Bounds on the strength of the ²A₁ → ²B₂ line of PO₂

PO₂ lies in the yz plane, with z pointing from P along the bisector of its two equal bonds. It has P–O = 1.49 Å and ∠OPO = 133°. Ĥ is the Coulomb Hamiltonian of 17 electrons (14 more are frozen) in 11 orbitals: 5a₁² 3b₂² 6a₁² 4b₂² 7a₁² 2b₁² 5b₂² 1a₂² 8a₁¹ of Hartree–Fock (ROHF) in cc-pVDZ, and the lowest 2 of the 3 virtual combinations closest to the STO-3G space. Its rounded integrals define a finite-basis problem, not the continuum one. Energies are in mEh, with totals counted from E(ROHF) = −490.415 Eh. The spin-averaged Fock levels are 5a₁ −1396 (74% on O), 3b₂ −1345 (80% on O), 6a₁ −751 (70% on O), 4b₂ −621 (85% on O), 7a₁ −608 (71% on O), 2b₁ −594 (66% on O), 5b₂ −516 (99% on O), 1a₂ −508 (100% on O), 8a₁ −246 (58% on P), 3b₁ 136 (67% on P) and 9a₁ 380 (61% on P). Percentages are uncertified weights of orbitals on sets of like atoms and, below, of vectors in excitations i → a of the ROHF determinant (only the largest are listed). The active orbitals are then relaxed to minimize the mean energy of the two states below (CASSCF), and keep their names.

ψ₀ is the lowest of 1391 ²A₁ states and ψ₁ the lowest of 1369 ²B₂ states (in C₂v), ω above it. Bound T = |⟨ψ₁|Σy|ψ₀⟩|, with the sum over electrons, in bohr, and this component's oscillator strength f = ⅔ωT² (ω in Eh), given sharp floors under the next level of each symmetry. The trial pairs φ₀, φ₁ start from the determinant with ROHF's occupations and its best combination of single excitations (rank 0/1), and are improved by the Ritz method in their Krylov spaces. Bounds are rounded outwards. Widths are taken from the printed bounds; other table entries, intermediate steps and diagnostics use unrounded values.

As an exception, the bounds on f come from the printed ones on T and ω. The sines s₀ and s₁ and the margin e are rounded up.

ψ₁ is 85% 5b₂ → 8a₁ and 4.1% 7a₁ 1a₂ → 8a₁ 3b₁. The second levels, rounded down and proved by untimed Cholesky factorizations, are β = 76 for ²A₁ (76% 7a₁ → 8a₁) and 84 for ²B₂ (78% 4b₂ → 8a₁). Filling the highest eigenvalues of y in these orbitals, 3.21, 2.49, 2.45, 1.84, 0, 0, 0, −1.84 and −2.45, with 17 electrons gives ‖Σy‖ ≤ 13.9.

A trial state with mean energy E and spread σ is within an angle tan θ ≤ σ/(β − E) of its target; call the resulting sines s₀ and s₁. Let t = |⟨φ₁|Σy|φ₀⟩|, and let Δ_j = √(‖Σy φ_j‖² − t²) be the size of whatever else the operator makes of φ_j. Splitting each ψ along and across its φ, Cauchy–Schwarz puts T within e = s₁Δ₀ + s₀Δ₁ + s₀s₁‖Σy‖ of t cos θ₀ cos θ₁.

At Krylov 16, tan θ₀ ≤ 1.982/(76 + 96.8739) and tan θ₁ ≤ 2.764/(84 + 17.6931), so s₀ = 0.0115 and s₁ = 0.0272. There t = 0.3071, Δ₀ = 2.28 (35% 1a₂ → 3b₁ and 19% 5b₂ → 9a₁) and Δ₁ = 2.18 (42% 7a₁ → 8a₁ and 18% 5b₂ 1a₂ → 8a₁ 3b₁). So e = 0.0272×2.28 + 0.0115×2.18 + 0.0115×0.0272×13.9 ≈ 0.092, and T lies between 0.9996×0.3071 − e and 0.3071 + e, in [0.21, 0.40]. Temple's corrections σ²/(β − E) are 0.0227 and 0.0751, which put ω in [79.105, 79.204] about E₁ − E₀ = 79.1808.
trial pair | dimensions | ms | t | Δ₀ | Δ₁ | s₀ | s₁ | T | ω | f
rank 0/1 | 1/11 | 0.4 | 0.3102 | 2.71 | 3.11 | no bound, as E > β | – | – | – | –
Krylov 2 | 2/2 | 7 | 0.2916 | 2.41 | 2.56 | 0.853 | 0.944 | [0, 16] | [−529, 433] | ≤ 74
Krylov 4 | 4/4 | 14 | 0.2704 | 2.25 | 2.23 | 0.491 | 0.584 | [0, 6.7] | [24, 128] | [0, 3.9]
Krylov 6 | 6/6 | 21 | 0.2673 | 2.27 | 2.18 | 0.258 | 0.250 | [0, 2.3] | [71, 91] | [0, 0.33]
Krylov 8 | 8/8 | 28 | 0.2765 | 2.29 | 2.18 | 0.142 | 0.143 | [0, 1.2] | [76.7, 82.5] | [0, 0.080]
Krylov 12 | 12/12 | 42 | 0.3001 | 2.28 | 2.18 | 0.0526 | 0.0782 | [0, 0.65] | [78.5, 79.7] | [0, 0.023]
Krylov 16 | 16/16 | 57 | 0.3071 | 2.28 | 2.18 | 0.0115 | 0.0272 | [0.21, 0.40] | [79.105, 79.204] | [0.0023, 0.0085]
Krylov 24 | 24/24 | 85 | 0.3057 | 2.28 | 2.18 | 0.000422 | 0.00235 | [0.299, 0.312] | [79.177, 79.178] | [0.00471, 0.00514]

At Krylov 24, 85% of e comes from the upper state's angle alone; the upper state is 102 below its β, and the lower one 173. T's interval, of first order in the errors, is 4.3% of its middle wide, while ω's, of second order, is 0.0013%. This space has no diffuse or outer correlating orbitals, so the real line can lie far from the model's. The starting pair gives f = 0.00469, within 1% of the enclosure.

Varying ∠OPO, with new orbitals, Krylov 24 gives (omitting any geometry where the exact T or ω is too small, or ψ₁ is far from the starting φ₁):
∠OPO | upper state | s₀ | s₁ | T | ω
120° | 87% 5b₂ → 8a₁ | 0.000667 | 0.00142 | [0.3640, 0.3730] | [44.978, 44.980]
133° | 85% 5b₂ → 8a₁ | 0.000422 | 0.00235 | [0.299, 0.312] | [79.177, 79.178]
140° | 84% 5b₂ → 8a₁ | 0.000338 | 0.00279 | [0.258, 0.273] | [96.104, 96.106]
160° | 76% 5b₂ → 8a₁ | 0.000204 | 0.00206 | [0.114, 0.126] | [134.077, 134.079]

So T falls at each step from 120° to 160°. The energy ω rises at each step from 120° to 160°.